An electron in a layer with image forces and an electric field: local-energy bounds

In effective atomic units, H = −½ d²/dz² − 0.25/z + 0.01z acts in the 1D continuum region 0 < z < 10, with ψ = 0 on both walls. The 1/z term is the attraction to an image charge. The electric force is 0.01, towards the left wall. Bound E, the lowest level, from both sides.

Bounds, including intermediate ones, are rounded outwards (lower ones down, upper ones up). Gaps and shortfalls come from the printed numbers.

The term 0.01z is at least 0. Removing the wall at z = 10 lowers every level, to the Coulomb level n = 1, so E ≥ −0.25²/(2·1²) = −0.03125. A share 0.8 of the kinetic energy holds −0.25/z above its level n = 1, −0.03125/0.8. The other 0.2 sees the empty cavity, whose lowest level exceeds 0.04934, so E ≥ 0.2·0.04934 − 0.03125/0.8 ≥ −0.02920. The tangent 0.25/z ≤ (1/8)/z² + 1/8 turns the empty cavity's Bessel order 1/2 into 0. That function's first positive zero exceeds 2.404, so E ≥ 2.404²/200 − 1/8 ≥ −0.09611.

Put z = 10x and write ψ = f(x). On 0 < x < 1,
  Hf = [−x f″ − (5 − 20x²)f]/(200x).
The boundary conditions are f(0) = 0 and f(1) = 0. If f > 0 inside, E lies between the extremes of the local energy e = Hf/f (Barta). For e to stay finite, f needs f″(0) = −5f′(0) and f″(1) = 0.

Degree 4 allows:
  f = x(1 − x)(6 − 9x + 4x²) = 6x − 15x² + 13x³ − 4x⁴,
  f′ = 6 − 30x + 39x² − 16x³,
  f″ = −30 + 78x − 48x²,
  200x·Hf = −3x² + 103x³ − 280x⁴ + 260x⁵ − 80x⁶,
  e = (−3 + 100x − 180x² + 80x³)/(1200 − 1800x + 800x²).
Expand both polynomials in x^j(1 − x)^(3 − j):
j | numerator | denominator | ratio
0 | −3 | 1200 | −0.0025
1 | 91 | 1800 | 0.0506
2 | 11 | 800 | 0.0138
3 | −3 | 200 | −0.0150
The denominators are positive, so f has no other zero and e is a weighted mean of the ratios. Rows 3 and 1 prove −0.0150 ≤ E ≤ 0.0506. Subdivision sharpens that to −0.0150 ≤ E ≤ 0.0242, with e least at x = 1.

Degree 7 allows:
  f = x(1 − x)(18 − 27x + 3x² + 23x³ − 19x⁴ + 5x⁵) = 18x − 45x² + 30x³ + 20x⁴ − 42x⁵ + 24x⁶ − 5x⁷,
  f′ = 18 − 90x + 90x² + 80x³ − 210x⁴ + 144x⁵ − 35x⁶,
  f″ = −90 + 180x + 240x² − 840x³ + 720x⁴ − 210x⁵,
  200x·Hf = 45x² − 30x³ − 160x⁴ + 90x⁵ + 490x⁶ − 815x⁷ + 480x⁸ − 100x⁹,
  e = (9 + 3x − 29x² − 11x³ + 87x⁴ − 76x⁵ + 20x⁶)/(720 − 1080x + 120x² + 920x³ − 760x⁴ + 200x⁵).
Expand both polynomials in x^j(1 − x)^(6 − j):
j | numerator | denominator | ratio
0 | 9 | 720 | 0.0125
1 | 57 | 3240 | 0.0176
2 | 121 | 5520 | 0.0219
3 | 83 | 5000 | 0.0166
4 | 45 | 2720 | 0.0165
5 | 18 | 840 | 0.0214
6 | 3 | 120 | 0.0250
Rows 0 and 6 prove 0.0125 ≤ E ≤ 0.0250.

The next level is Δ ≈ 0.151 higher. Polynomials fitted to flatten e about a numerical solution's energy, checked exactly, give:
degree | lower | upper | gap/Δ | seconds
6 | 0.007 | 0.025 | 0.12 | 0.007
8 | 0.01748 | 0.01774 | 0.0017 | 0.01
10 | 0.017598 | 0.017610 | 7.9e-5 | 0.01
12 | 0.01760416 | 0.01760450 | 2.3e-6 | 0.02
15 | 0.01760432708 | 0.01760432769 | 4.0e-9 | 0.03

At E ≈ 0.01760 the eigenfunction's series begins x − 2.5x² + 1.50x³ + 1.78x⁴ − 3.21x⁵, and f/18 begins x − 2.5x² + 1.67x³ + 1.11x⁴ − 2.33x⁵. The printed f of degree 7 has ⟨z⟩ ≈ 3.671, against 3.647 for the eigenfunction (both uncertified). Its bounds are 0.083 Δ apart, while its mean energy is only 5.2e-5 Δ above E (from unrounded values). The comparison bounds fall short of the best upper bound by 0.32 Δ (free atom), 0.31 Δ (shared kinetic energy) and 0.75 Δ (inverse-square tangent).

Local-energy bounds on the same level as the outer wall moves:
outer wall's z | lower | upper
7 | 0.03541 | 0.03542
9 | 0.02035 | 0.02036
10 | 0.01760 | 0.01761
13 | 0.01518 | 0.01519